Weighted Anderson clusters for a spin-(1, ½, ½) Heisenberg strip with three sites, one triangle and one hexagon per cell

Each cell n ∈ ℤ has spins aₙ, bₙ and cₙ of lengths 1, ½ and ½ (ħ = 1), and

H = Σₙ [aₙ·bₙ + aₙ·cₙ + aₙ·bₙ₊₁ + bₙ·cₙ + cₙ·aₙ₊₂].

Bound the ground-state energy per cell, e, by sharing each coupling among its copies in a finite cluster, equally and then optimally.

Gaps come from the printed, rounded bounds.

If the translates of K add up to H, then e is at least K's lowest level. All bounds are verified and rounded outwards. On the consecutive sites c₁, a₂, b₂, c₂, a₃, b₃ (written c₁…b₃), equal shares give

K = (1/2) (a₂·b₂ + a₃·b₃) + a₂·c₂ + a₂·b₃ + b₂·c₂ + c₁·a₃.

The sectors of K begin at −3.194 for total spin 0 (6 multiplets), −3.141 for 1 (13), −1.827 for 2 (11), −0.162 for 3 (5) and 2.25 for 4 (1). So e ≥ −3.194.

On a₁…a₃, equal shares give

K = (1/2) (a₁·b₁ + a₂·b₂ + a₁·c₁ + a₂·c₂ + b₁·c₁ + b₂·c₂) + a₁·b₂ + c₁·a₃.

The lowest sectors of K begin at −3.033 for total spin 0 (13 multiplets), −3.089 for 1 (30), −2.655 for 2 (29) and −2.073 for 3 (17). So e ≥ −3.089.

The lowest multiplet has ⟨a₁·b₁⟩ = −0.97 and ⟨a₂·b₂⟩ = −0.34; ⟨a₁·c₁⟩ = −0.20 and ⟨a₂·c₂⟩ = −1.00; ⟨b₁·c₁⟩ = 0.067 and ⟨b₂·c₂⟩ = 0.084. To first order, moving part of a positive coupling to a copy with a higher mean raises the level, though the joint optimum need not follow this for every copy. Optimizing and rounding gives

K = 0.22 a₁·b₁ + 0.78 a₂·b₂ + 0.88 a₁·c₁ + 0.12 a₂·c₂ + a₁·b₂ + 0.62 b₁·c₁ + 0.38 b₂·c₂ + c₁·a₃.

The lowest sectors of K begin at −2.531 for total spin 0, −2.758 for 1, −2.766 for 2 and −2.763 for 3. So e ≥ −2.766. This cluster's −2.761 in the table below uses the shares before rounding.

Matrix-product states of bond dimension χ give e ≤ −2.116 (χ = 2), −2.298 (χ = 4), −2.500 (χ = 8), −2.530 (χ = 16), −2.544 (χ = 32) and −2.546 (χ = 48). For 8 of the 15 clusters tried, picked by their results, the table has the lower bound with equal shares, that level's total spin, and the bound with optimized shares. A gap is the distance to −2.546 as a fraction of |e| ≈ 2.546.

cluster | spins | states | equal shares | total spin | gap | optimized | gap | time
c₁…b₃ | 6 | 144 | −3.194 | 0 | 25% | −3.194 | 25% | 0.02 s
a₁…a₃ | 7 | 432 | −3.089 | 1 | 21% | −2.761 | 8.4% | 0.06 s
b₁…c₃ | 8 | 576 | −3.221 | 0 | 27% | −3.059 | 20% | 0.06 s
a₁…b₃ | 8 | 864 | −2.982 | ½ | 17% | −2.736 | 7.5% | 0.06 s
c₁…a₄ | 8 | 864 | −3.063 | ½ | 20% | −2.745 | 7.8% | 0.05 s
c₁…b₄ | 9 | 1728 | −2.886 | 0 | 13% | −2.703 | 6.2% | 0.1 s
c₁…c₄ | 10 | 3456 | −2.881 | ½ | 13% | −2.69401 | 5.8% | 0.2 s
a₁…b₄ | 11 | 10368 | −2.789 | ½ | 9.5% | −2.645 | 3.9% | 0.8 s

So −2.645 ≤ e ≤ −2.546. The lower bound comes from the row a₁…b₄, by a separate certificate that is not printed. Optimized, a₁…a₃ already beats the −2.789 of eleven spins with equal shares.

On a₁…b₄, the rounded shares below, listed from left to right, prove e ≥ −2.648. This cluster's −2.645 in the table above uses the shares before rounding. At the optimum, some state of the lowest level gives all copies of a term one mean. The means are uncertified.

term | copies' means at equal shares | new shares | common mean at the optimum | trial state
aₙ·bₙ | −0.97, −0.53, −0.31, −0.80 | 0.08, 0.08, 0.59, 0.25 | −0.596 | −0.617
aₙ·cₙ | −0.39, −0.45, −0.91 | 0.5, 0.14, 0.36 | −0.650 | −0.535
aₙ·bₙ₊₁ | −0.83, −0.93, −0.56 | 0.09, 0.25, 0.66 | −0.766 | −0.740
bₙ·cₙ | 0.13, 0.06, 0.11 | 0.24, 0.19, 0.57 | 0.132 | 0.115
cₙ·aₙ₊₂ | −0.86, −0.90 | 0.88, 0.12 | −0.765 | −0.769

Periodic rings have the uncertified energies per cell −2.6225 for 3 cells (inside [−2.645, −2.546]) and −2.6191 for 4 (inside).

With coupling J on cₙ·aₙ₊₂, the cluster a₁…a₃ has these rounded best shares. The upper bounds use χ ≤ 16.

J | equal-share bound | shares of aₙ·bₙ | aₙ·cₙ | bₙ·cₙ | e ≥ | e ≤
0.25 | −2.378 | 0.25, 0.75 | 0.75, 0.25 | 0.5, 0.5 | −2.253 | −2.136
0.5 | −2.604 | 0.25, 0.75 | 0.85, 0.15 | 0.6, 0.4 | −2.384 | −2.230
1.5 | −3.583 | 0.2, 0.8 | 0.9, 0.1 | 0.7, 0.3 | −3.228 | −2.939
2 | −4.080 | 0.2, 0.8 | 0.9, 0.1 | 0.7, 0.3 | −3.685 | −3.391